Limits on short-range order in an alloy on the strained honeycomb lattice

The infinite strained honeycomb lattice has sites (0,0), (0,2), repeated with periods (1,3) and (−1,3), with metric R² = 4x² + y². A fraction θ of the sites hold solute atoms (n = 1), and the rest host atoms (n = 0). Each symmetry class of pairs has a mean P = ⟨nᵢnⱼ⟩ and a Warren–Cowley parameter α = (P − θ²)/(θ − θ²).

class | R² | example | pairs per site
1 | 4 | (0,0) to (0,2) | 1/2
2 | 5 | (1,−1) to (0,0) | 1
3 | 13 | (0,0) to (1,3) | 2

Bound α₃ from both sides, over all arrangements with (θ, α₁, α₂) = (1/4, 0, 0.7), (1/2, 0.4, 0), (1/2, −0.9, −1), (1/5, 0.05, −0.2) or (2/5, −0.15, −0.05).

An inequality that holds in every state of a small cluster can be averaged over all the cluster's symmetry images. That makes it a linear constraint on the moments (θ, P₁, P₂, P₃) in any configuration, periodic or not. Below, a, b, c, … are the values on a cluster's sites, in order, and brackets give the classes of their pairs. Coexisting domains of periodic structures attain any weighted mean of their moments.

For (1/4, 0, 0.7), P = (1 + 3α)/16.
Trivially P₁ ≥ 0, so α₁ ≥ −1/3. Let I be the pure host, with moments (0, 0, 0, 0). Let II be solute atoms only where y ≡ 0, 5 mod 9 (6-site cell), with moments (1/3, 0, 0, 0). The mixture (1/4) I + (3/4) II attains it.
On the pair a (0,0), b (0,2) [in class 1], L₁ = ⟨b(1−a)⟩ = θ − P₁ ≥ 0.
P₁ = θ − L₁ ≤ 1/4, so α₁ ≤ 1. Let III be the pure solute, with moments (1, 1, 1, 1). The mixture (3/4) I + (1/4) III attains it.

Now fix α₁ = 0, so that P₁ = 1/16.
Trivially P₂ ≥ 0, so α₂ ≥ −1/3. Let IV be solute atoms only where x ≡ 0 mod 2 (4-site cell), with moments (1/2, 1/2, 0, 0). The mixture (5/16) I + (9/16) II + (1/8) IV attains it.
On (1,−1), (0,0) [in class 2], L₂ = ⟨a(1−b)⟩ = θ − P₂ ≥ 0.
P₂ = θ − L₂ ≤ 1/4, so α₂ ≤ 1. Let V be solute atoms only where y ≡ 0, 5 mod 6 (4-site cell), with moments (1/2, 0, 1/2, 0). The mixture (9/16) I + (3/8) V + (1/16) III attains it.

Now fix α₂ = 0.7, so that P₁ = 1/16 and P₂ = 31/160.
On the triangle a (1,−1), b (0,0), c (0,2) [bc in class 1; ab in 2; ac in 3], the integer N = a−b+c has ⟨N⟩ = θ and ⟨N²⟩ = 3θ − 2P₁ − 2P₂ + 2P₃, so N(N−1) ≥ 0 gives L₃ = θ − P₁ − P₂ + P₃ ≥ 0.
P₃ = P₁ + P₂ + L₃ − θ ≥ 1/160, so α₃ ≥ −3/10. The mixture (81/160) I + (3/8) V + (9/80) IV + (1/160) III attains it.
On the sites of L₃, (b+c−a)(b+c−a−1) ≥ 0 gives L₄ = θ + P₁ − P₂ − P₃ ≥ 0.
P₃ = θ + P₁ − P₂ − L₄ ≤ 19/160, so α₃ ≤ 3/10. Let VI be solute atoms only where y ≡ 0 mod 3 (2-site cell), with moments (1/2, 0, 0, 1/2). The mixture (9/16) I + (9/80) VI + (21/80) V + (1/16) III attains it. These bounds on α₃ span 45% of a lone pair's range, −1/3 to 1.

For (1/2, 0.4, 0), P = (1 + α)/4, so P₁ = 7/20 and P₂ = 1/4.
P₃ = P₁ + P₂ + L₃ − θ ≥ 1/10, so α₃ ≥ −3/5. The mixture (1/10) I + (3/10) V + (1/2) IV + (1/10) III attains it.
On the sites of L₃, (a+b−c)(a+b−c−1) ≥ 0 gives L₅ = θ − P₁ + P₂ − P₃ ≥ 0.
P₃ = θ − P₁ + P₂ − L₅ ≤ 2/5, so α₃ ≤ 3/5. The mixture (1/4) I + (3/10) VI + (1/5) IV + (1/4) III attains it. These bounds on α₃ span 60% of a lone pair's range, −1 to 1.

For (1/2, −0.9, −1), P = (1 + α)/4, so P₁ = 1/40 and P₂ = 0.
On the sites of L₃, (a+b+c−1)(a+b+c−2) ≥ 0 gives L₆ = 1 − 3θ + P₁ + P₂ + P₃ ≥ 0.
P₃ = 3θ + L₆ − 1 − P₁ − P₂ ≥ 19/40, so α₃ ≥ 9/10. The mixture (19/20) VI + (1/20) IV attains it.
P₃ = θ − P₁ + P₂ − L₅ ≤ 19/40, so α₃ ≤ 9/10. The mixture (19/20) VI + (1/20) IV attains it. That forces α₃ = 9/10.

For (1/5, 0.05, −0.2), P = (1 + 4α)/25, so P₁ = 6/125 and P₂ = 1/125.
Trivially P₃ ≥ 0, so α₃ ≥ −1/4. The mixture (57/125) I + (54/125) II + (2/125) V + (12/125) IV attains it.
P₃ = θ − P₁ + P₂ − L₅ ≤ 4/25, so α₃ ≤ 3/4. The mixture (76/125) I + (38/125) VI + (2/25) IV + (1/125) III attains it. These bounds on α₃ span 80% of a lone pair's range, −1/4 to 1.

For (2/5, −0.15, −0.05), P = (4 + 6α)/25, so P₁ = 31/250 and P₂ = 37/250.
Trivially P₃ ≥ 0, so α₃ ≥ −2/3. The mixture (9/125) I + (48/125) II + (37/125) V + (31/125) IV attains it.
P₃ = θ + P₁ − P₂ − L₄ ≤ 47/125, so α₃ ≤ 9/10. The mixture (81/250) I + (63/125) VI + (6/125) V + (31/250) III attains it. These bounds on α₃ span 94% of a lone pair's range, −2/3 to 1.

The searches whose results were kept took under 0.01 s, with candidate clusters and inequalities already listed.